A particle in a convex heptagon

The vertices are A(0, 0), B(5, 0), C(6, 1), D(6, 3), E(5, 5), F(1, 5) and G(0, 4). Bound the lowest eigenvalue λ of the continuum −∇² with hard walls.

Bounds are rounded outwards (lower ones down, upper ones up), and mean energies are rounded up. Gaps and errors come from the printed bounds.

Each side has a linear function d that vanishes on it, and a point's distance from it is d/|∇d|.

side | function | length | value at (3, 3) | length/distance
AB | d₁ = y | 5 | 3 | 5/3
BC | d₂ = y + 5 − x | √2 | 5 | 2/5
CD | d₃ = 6 − x | 2 | 3 | 2/3
DE | d₄ = 15 − 2x − y | √5 | 6 | 5/6
EF | d₅ = 5 − y | 4 | 2 | 2
FG | d₆ = x + 4 − y | √2 | 4 | 1/2
GA | d₇ = x | 4 | 3 | 4/3

The area is S = 28, the perimeter P = 20.0645, and the last column adds up to Q = 7.4000. As d₁ + d₅ = 5, the inradius is R ≤ 5/(1 + 1) ≤ 2.500. With j = 2.4048255… the first zero of J₀, the classical inequalities for convex regions give:

name | inequality | bound
Hersch | λ ≥ (π/2R)² | 0.3947
Makai | λ ≥ (πP/4S)² | 0.3167
Faber–Krahn | λ ≥ πj²/S | 0.6488
Pólya–Szegő | λ ≤ j²Q/2S | 0.7643
Pólya | λ ≤ (πP/2S)² | 1.268

Next, |∇ψ|² = (∂yψ)² + (∂xψ)². The longest chords in these directions are 5×(0, 1) (between F and (1, 0)) and 6×(1, 0) (between D and (0, 3)). On a chord t×v, the squared derivative along v costs at least π²/t², so λ ≥ π²(1/25 + 1/36) ≥ 0.6689.

Barta's bound is the infimum of −∇²φ/φ for a positive φ. With φ = d₁ d₃^0.8 d₄^0.2 d₅^0.9 d₇ that ratio is

0.16/d₃² + 0.8/d₄² + 0.09/d₅² + 0.4/(d₁d₄) + 1.8/(d₁d₅) − 0.64/(d₃d₄) + 1.6/(d₃d₇) − 0.36/(d₄d₅) + 0.8/(d₄d₇).

Exact Bernstein coefficients on 10 triangles show it to be at least 0.526. At (2.9, 2.5), where d = (2.5, 4.6, 3.1, 6.7, 2.5, 4.4, 2.9), it is 0.5276. This bound is below Faber–Krahn's.

Crouzeix–Raviart elements prove λ₂ ≥ 1.54, so Temple's bound is mean − variance/(1.54 − mean). The trial states are d₁d₂d₃d₄d₅d₆d₇ times a polynomial. The mean energy and variance below belong to the polynomial that is best for Temple, and Rayleigh's upper bound has its own.

degree | terms | mean | variance | Temple | Rayleigh | gap/Rayleigh | time
0 | 1 | 0.8182 | 0.21898 | 0.5148 | 0.8182 | 37% | 6 ms
1 | 3 | 0.76892 | 0.17483 | 0.5421 | 0.7412 | 27% | 8 ms
2 | 6 | 0.77934 | 0.1686 | 0.5576 | 0.7115 | 22% | 9 ms
4 | 15 | 0.7867 | 0.1473 | 0.5911 | 0.6954 | 15% | 10 ms
6 | 28 | 0.7789 | 0.1276 | 0.6112 | 0.6907 | 12% | 20 ms
8 | 45 | 0.7712 | 0.1108 | 0.6270 | 0.68929 | 9.0% | 40 ms

Lehmann–Goerisch with 816 quintic finite-element functions gives 0.6883499 ≤ λ ≤ 0.6883509. Measured from the latter, Temple's error at degree 8 is about 65 times Rayleigh's. At D, with 153.4°, ψ grows as r^1.17, but these polynomials as r².